¹⁰⁷I in the g9/2–d5/2 shell model with a contact force

¹⁰⁷I is modelled as 13 protons and 14 neutrons outside an inert ⁸⁰Zr core, in the finite basis of the orbits 0g9/2 and 1d5/2 at ε = 0 and 3 MeV. They interact only through the contact force −C b³ δ(r₁ − r₂), for oscillator orbitals of length b, with C = 120 MeV for pairs of isospin 0 and 80 MeV for isospin 1. Bound the ground-state energy E, the lowest of 4,908 levels.

Bounds are rounded outwards (lower ones down, upper ones up). Gaps come from the printed numbers, and each set of other percentages is rounded to sum to 100%, counting any unlisted rest.

Diagonal elements of the interaction V, in MeV:
g9/2–g9/2, J = 0…9: −3.83, −2.96, −0.93, −1.28, −0.48, −1.04, −0.29, −1.15, −0.15, −2.08
g9/2–d5/2, J = 2…7: −1.20, −1.03, −0.13, −1.10, −0.03, −1.98 (T = 0) and −1.20, 0, −0.44, 0, −0.21, 0 (T = 1)
d5/2–d5/2, J = 0…5: −2.80, −2.28, −0.64, −1.28, −0.27, −2.00
Between J = 0 pairs in g9/2, d5/2, V ≈ [−3.83, −1.62; −1.62, −2.80].

Average over all determinants of protons (g9/2)¹⁰ (d5/2)³, neutrons (g9/2)¹⁰ (d5/2)⁴. Pair counts times means of the unrounded V, isospin 0 then 1, are 55·(−1.5661) + 135·(−0.4254) for g9/2–g9/2, 35·(−0.9424) + 105·(−0.2094) for g9/2–d5/2 and 7·(−1.7982) + 14·(−0.5595) for d5/2–d5/2. With Σε = 21, this centroid gives E ≤ −197.95.

H is the sum over 351 pairs of V + (ε₁ + ε₂)/26, whose lowest eigenvalues, with their (J, T), are at least −4.938 (0, 1), −3.863 (1, 0), −2.342 (7, 0) and −2.314 (5, 0). So E ≥ 351·(−4.938) ≥ −1733.24. By Sasaki's bound one pair state holds at most (27 − 1)/2 = 13 pairs, so filling the multiplets gives E ≥ 39·(−4.938) + 39·(−3.863) + 195·(−2.342) + 78·(−2.314) ≥ −980.43.

Minimizing ⟨H⟩ over two-body density matrices that obey necessary conditions gives a lower bound. Coupled to good angular momentum, the matrix has 44 entries, with ⟨T²⟩ ≥ 3/4. D, Q and G require ⟨O†O⟩ ≥ 0 for O = aa, a†a† and a†a, and T1 and T2 require ⟨O†O + OO†⟩ ≥ 0 for a†a†a† and a†a†a, in blocks labelled by the rank and isospin of O. Where a row's optimum clearly violates a block not yet imposed, one is named.
conditions | blocks, largest size | E ≥ | gap | violated eigenvalue | time
D | 16, 3 | −1733.21 | 27463% | G(1, 0): −23 | 10 ms
DQ | 32, 3 | −228.59 | 450% | G(1, 0): −0.78 | 30 ms
DG | 36, 4 | −214.70 | 201% | Q(6, 0): −0.16 | 60 ms
DQG | 52, 4 | −206.96 | 62% | T2(1/2, 1/2): −0.088 | 80 ms
+T1 | 76, 16 | −206.96 | 62% | T2(1/2, 1/2): −0.088 | 0.2 s
+T2 | 103, 50 | −205.65 | 38% | – | 0.7 s
From above, Hartree–Fock (0.3 s) gives −201.01 and diagonalization (4,908 states, 2 s) gives −203.52. So −205.65 ≤ E ≤ −203.52 MeV, with the lower bound from the +T2 row, whose own certificate isn't printed. Gaps to that upper bound are shares of 5.57 MeV, the trial state's gain below the centroid.

In the trial state, the DQG certificate's squares make up its gap of 3.44 MeV (G 69%, Q 31%). Of its 20 G blocks, these matter most. Listed, from unrounded values, are the lowest eigenvalue at the DQ optimum, the MeV lost if the block is dropped, its squares' value in the trial state, and the main transitions in its leading square.
block | eigenvalue | loss | value | transitions
(3, 0) | −0.78 | 1.5 | 0.51 | 87% g9/2→g9/2, 10% d5/2→g9/2
(1, 0) | −0.78 | 1.3 | 0.35 | 95% g9/2→g9/2, 5% d5/2→d5/2
(2, 0) | −0.45 | 0.49 | 0.18 | 88% d5/2→g9/2, 10% g9/2→d5/2
(5, 0) | −0.78 | 0.41 | 0.87 | 60% g9/2→g9/2, 36% d5/2→d5/2, 4% d5/2→g9/2
(4, 0) | −0.45 | 0.28 | 0.34 | 90% d5/2→g9/2, 8% g9/2→d5/2
(7, 0) | −0.45 | 0.096 | 0.08 | 77% d5/2→g9/2, 20% g9/2→g9/2
(2, 1) | −0.05 | 0.0099 | 0.03 | 89% d5/2→g9/2, 11% g9/2→g9/2

The orbits' occupations (uncertified), and the number of pairs in the fullest J = 0 isotriplet, with I the total spin:
optimum | g9/2 | d5/2 | pairs | ⟨I²⟩
DQ | 18.12 | 8.88 | 11.84 | −221.5
DQG | 19.49 | 7.51 | 3.73 | 0.0
+T1 | 19.49 | 7.51 | 3.73 | 0.0
+T2 | 19.62 | 7.38 | 3.50 | 0.6
Hartree–Fock | 20.00 | 7.00 | 3.00 | 13.5
diagonalization | 19.83 | 7.17 | 3.13 | 8.8

The lowest level of each of these spins, with the same H, has these two lower bounds and upper bound:
I | DQG | +T2 | E ≤
1/2 | −206.94 | −205.65 | −200.51
3/2 | −206.88 | −205.55 | −202.54
5/2 | −206.77 | −205.35 | −203.52
7/2 | −206.54 | −205.04 | −200.61
9/2 | −206.18 | −204.61 | −201.57
11/2 | −205.69 | −204.07 | −200.17
13/2 | −205.10 | −203.40 | −200.18
These figures can't order I = 1/2, 3/2, 7/2, 9/2 or 11/2 against I = 5/2. Above the I = 5/2 level, I = 13/2 lies at 0.12 to 5.17 MeV.